Quantum free energy of a double well with a promoting mode at T = 1/2

With ħ and Boltzmann's constant 1, H = (p_x² + p_y²)/2 + V on the whole plane, and V = −(1/2)x² + y² + (x² − y)² + (1/8)x⁴. Bound F = −T ln Z, where Z = tr e^(−H/T).

Bounds are rounded outwards (lower ones down, upper ones up), and the gaps between them come from the printed numbers, unless stated otherwise.

Expanded, V = (9/8)x⁴ − 2x²y − (1/2)x² + 2y².

Take a Gaussian state centred at (0, 1/6) with covariances [1/3, 0; 0, 1/4] in position and [8/9, 0; 0, 10/9] in momentum. By Wick, ⟨x⁴⟩ = 1/3, ⟨x²y⟩ = 1/18, ⟨x²⟩ = 1/3 and ⟨y²⟩ = 5/18, so ⟨H⟩ = 1 + 3/8 − 1/9 − 1/6 + 5/9 = 119/72. The covariances' product has eigenvalues (n + ½)² = 5/18, 8/27, and those Bose occupations give the entropy S = Σ[(n + 1)ln(n + 1) − n ln n] ≈ 0.3085. Any state has ⟨H⟩ − TS ≥ F (Gibbs–Bogoliubov), so F ≤ 1.4986.

Oscillator states |n,m⟩ of frequencies 8/5 and 2 about (0, 1/5) have ⟨H⟩ ≈ 0.65918n² + 0.89668n + 2m + 1.5283, whose lowest values are 1.528, 3.084, 3.528, 5.084, 5.528, 5.958. By Peierls's inequality their Boltzmann factors sum to at most Z, so all those with n, m ≤ 17 together give F ≤ 1.4973.

From below, V = (7/16)x² + y² − (3/4)y − 27/128 + P with P = (x² − y − 3/8)² + (1/8)(x² − 3/4)² ≥ 0. Dropping P lowers every level, and leaves a harmonic well with floor −45/128 at (0, 3/8) and ω² = 7/8, 2. The floor plus Σ T ln(2 sinh(ω/2T)), about −0.3516 + 0.3841 + 0.6766, gives F ≥ 0.7091.

Golden–Thompson, tr e^(A+B) ≤ tr e^A e^B, puts F above its classical value: Z ≤ (T/2π) ∫e^(−V/T). The first factor is 0.07958, and interval arithmetic puts the integral at most 2.1943, so F ≥ 0.8725.

Jensen's inequality for paths about their centroid (Feynman–Hibbs) smears V with variance 1/(12T) = 1/6 into (9/8)x⁴ − 2x²y + (5/8)x² + 2y² − (1/3)y + 11/32. The same formula then bounds Z from below, with an integral of at least 0.6192, so F ≤ 1.5052.

Another split, picked for its gap in a larger basis, is V = (11/4)x² + y² − (8/3)y − 59/24 + P with P = (x² − y − 4/3)² + (1/8)(x² − 7/3)². Now keep P, and let Π project on the harmonic well's states of few quanta. The levels of ΠHΠ bound F from above. Replacing P by the smaller PΠ(ΠPΠ)⁻¹ΠP (Bazley–Fox) bounds it from below, and changes only finitely many harmonic levels, so the rest sum exactly. Gaps are relative to the estimated mean energy above V's minimum, Δ ≈ 1.70.
quanta | states | F ≥ | F ≤ | gap/Δ | time
1 | 3 | −0.155 | 2.634 | 164% | <0.01 s
2 | 6 | 0.778 | 1.774 | 59% | <0.01 s
4 | 15 | 1.394 | 1.425 | 1.8% | <0.01 s
6 | 28 | 1.4074 | 1.4127 | 0.31% | <0.01 s
8 | 45 | 1.40853 | 1.40932 | 0.046% | 0.01 s
12 | 91 | 1.408727 | 1.408752 | 0.0015% | 0.03 s
16 | 153 | 1.4087311 | 1.4087318 | 4.1×10⁻⁵% | 0.07 s
With 28 states the first levels lie in [1.458, 1.462], [2.74, 2.77], [3.27, 3.30], [4.50, 4.59], [4.73, 4.80], [5.22, 5.34]. With the first split, 45 states would leave an unrounded gap of 1.1% of Δ. That split's harmonic bound beats the first row's lower bound.

These are the bounds on F over a range of temperatures, with each simple method's parameters chosen anew.
T | harmonic: F ≥ | classical: F ≥ | 153 states | Gaussian: F ≤ | Peierls: F ≤ | Hibbs: F ≤
1 | 0.083 | 0.654 | [1.009, 1.010] | 1.189 | 1.172 | 1.036
1/2 | 0.709 | 0.872 | [1.408, 1.409] | 1.499 | 1.498 | 1.506
1/4 | 0.826 | 0.689 | [1.457, 1.458] | 1.527 | 1.526 | 1.828
1/8 | 0.837 | 0.452 | [1.459, 1.460] | 1.527 | 1.526 | 3.004